Be₂⁷⁺ at a bond length of 0.2, lowest σu state: from a local energy fitted at a few configurations to a proof

An electron moves around two fixed nuclei on the z axis: A, of charge 4, at z = −0.1, and B, of charge 4, at z = 0.1. Its distances are a from A and b from B. E is the lowest level with angular momentum 0 about the z axis that is odd in z. In atomic units, without the constant Coulomb energy between A and B,
  H = −∇²/2 + V, with V = −4/a − 4/b.
A large variational calculation gives E ≈ −8.68393 (computed), and the continuum for this symmetry starts at 0. The task is to prove a lower bound without a basis set.

Use the prolate spheroidal coordinates λ = 5(a + b) and μ = 5(a − b), and let p = λ² − μ², so that λ ≥ 1, −1 ≤ μ ≤ 1 and V = −80λ/p. The lowest state is unique and has no nodes beyond those that its symmetry forces, so it is χ times a function of λ and μ that is even in μ, where χ = z. As ∇²χ = 0, ∇²(χf) = χΔf, where Δf = ∇²f + 2∇χ·∇f/χ. Then
  |∇λ|² = 100(λ² − 1)/p, |∇μ|² = 100(1 − μ²)/p, ∇λ·∇μ = 0, Δλ = 400λ/p − 200/(λp), Δμ = 200/(μp) − 400μ/p.

The local energy of φ = χ exp(−S) is
  W = Hφ/φ = V + ΔS/2 − |∇S|²/2.
For any state ψ of this form, integration by parts gives ⟨ψ|H − W|ψ⟩ = ∫|∇ψ − ψ∇φ/φ|²/2 ≥ 0, so E ≥ inf W (Barta's inequality). Here S must be finite inside the region. It may have cusps, but no kink across a surface, which would add a delta function to W. It is easy to choose the coefficients that maximize the lowest W on a sample of configurations, but that proves nothing, since the optimum tends to push W down wherever it is not sampled. So minimize W numerically to find a counterexample, a simple configuration where W is lower, add it to the sample, and optimize again. The coefficients are rounded one at a time, optimizing the rest again. Rounding can lower W a little. The final bound is a round number just below inf W, and its gap to E comes from the printed numbers. Where W can diverge, the constraint is that its leading coefficient is not negative. Limits are for ε → 0⁺.

Take S = αλ + β/λ + γ ln(10 + λ²), for which
  W = 100β(λ² − 1)/(λ³p) + 100β/(λ³p) − 100(α + 2β)/(λp) + 40(5α − 2)λ/p + 100γ(λ² − 1)/(p(10 + λ²)) − 200γ/(p(10 + λ²)) + 400γλ²/(p(10 + λ²)) − 200γλ²(λ² − 1)/(p(10 + λ²)²) − 50(λ² − 1)(−β/λ² + α + 2γλ/(10 + λ²))²/p.
The last two terms of S were picked by scanning about 11 simple ones, with constants sized from the variational wave function. That scan already optimized S over all configurations, and proved E ≥ −9.08 with
  S = 0.417λ − 0.5/λ + 0.1 ln(10 + λ²).
Here the coefficients are found again from a sample, and the known optimum's gap to E sets how finely to round, and when to stop.

Begin with a sample of typical configurations, drawn at random from the variational wave function and moved to the nearest points of a coarse grid:
  λ = 6, μ = 1 (on the axis, 0.50 from B): W ≈ −13.71 + 33.81α − 0.4762β + 7.591γ − (7.071α − 0.1964β + 1.845γ)²
  λ = 3.5, μ = 0.5 (0.30 from B): W ≈ −23.33 + 55.95α − 2.381β + 17.18γ − (6.847α − 0.5589β + 2.154γ)²
  λ = 6, μ = 0.5 (0.55 from B): W ≈ −13.43 + 33.1α − 0.4662β + 7.432γ − (6.997α − 0.1943β + 1.825γ)²
  λ = 11, μ = 1 (on the axis, 1.0 from B): W ≈ −7.333 + 18.26α − 0.07576β + 2.419γ − (7.071α − 0.05844β + 1.188γ)²

Round 1. The best coefficients for the sample are about γ = 2.1, β = 8.05 and α = −0.008, and the lowest W in it is then −6.88. That is above the computed E, so W must be lower somewhere else.
A counterexample is λ = 1 + ε, μ = 1 (at B), where
  εW → 50α − 50β + 100γ/11 − 40.
With these coefficients that is −420, so W → −∞. Add it to the sample.

Round 2. The best coefficients for the sample are about γ = −0.027, β = −0.39 and α = 0.423, and the lowest W in it is then −8.54. That is above the computed E, so W must be lower somewhere else.
A counterexample is λ = 1.1, μ = 1 (on the axis, 0.010 from B), where
  W ≈ −419.05 + 614.72α − 432.9β + 127.64γ − (7.0711α − 5.8439β + 1.3877γ)².
With these coefficients that is −21.0. Add it to the sample.

Round 3. The best coefficients for the sample are about γ = −0.03, β = −0.43 and α = 0.4246, and the lowest W in it is then −8.57. That is above the computed E, so W must be lower somewhere else.
A counterexample is λ = 1.3, μ = 1 (on the axis, 0.030 from B), where
  W ≈ −150.725 + 265.329α − 111.483β + 65.0934γ − (7.07107α − 4.18406β + 1.57269γ)².
With these coefficients that is −14.68. Add it to the sample.

Round 4. The best coefficients for the sample are about γ = −0.034, β = −0.512 and α = 0.4272, and the lowest W in it is then −8.64. That is above the computed E, so W must be lower somewhere else.
A counterexample is λ = 1.5, μ = 1 (on the axis, 0.050 from B), where
  W ≈ −96 + 186.67α − 53.333β + 50.879γ − (7.0711α − 3.1427β + 1.7317γ)².
With these coefficients that is −11.57. Add it to the sample.

Round 5. The best coefficients for the sample are about γ = −0.039, β = −0.62 and α = 0.4311, and the lowest W in it is then −8.74.
A counterexample is λ = 2, μ = 1 (on the axis, 0.10 from B), where
  W ≈ −53.333 + 116.67α − 16.667β + 36.395γ − (7.0711α − 1.7678β + 2.0203γ)².
With these coefficients that is −10.65. Add it to the sample.

Round 6. The best coefficients for the sample are about γ = 0.097, β = −0.48 and α = 0.418, and the lowest W in it is then −9.04.
A counterexample is λ = 1.7, μ = 1 (on the axis, 0.070 from B), where
  W ≈ −71.958 + 148.77α − 31.124β + 43.52γ − (7.0711α − 2.4467β + 1.8651γ)².
With these coefficients that is −9.20. Add it to the sample.

Round 7. The best coefficients for the sample are about γ = 0.088, β = −0.5 and α = 0.4202, and the lowest W in it is then −9.05.
A counterexample is λ = 1.8, μ = 1 (on the axis, 0.080 from B), where
  W ≈ −64.286 + 135.91α − 24.802β + 40.811γ − (7.0711α − 2.1824β + 1.9226γ)².
With these coefficients that is −9.09. Add it to the sample.

Round 8. The best coefficients for the sample are about γ = 0.085, β = −0.52 and α = 0.4202, and the lowest W in it is then −9.05.
No configuration is much lower now. With S = 0.4202λ − 0.52/λ + 0.085 ln(10 + λ²), the inequality W ≥ −9.08, with its denominators cleared, was verified rigorously for all configurations by Bernstein subdivision. That proves E ≥ −9.08, which leaves a gap of 0.40 to the computed E. This bound is the same as the one that the scan had already proved. Without rounding, the lowest W in the sample could reach −9.05 (computed). So no coefficients can give more than about that, and the rest of the gap needs more terms.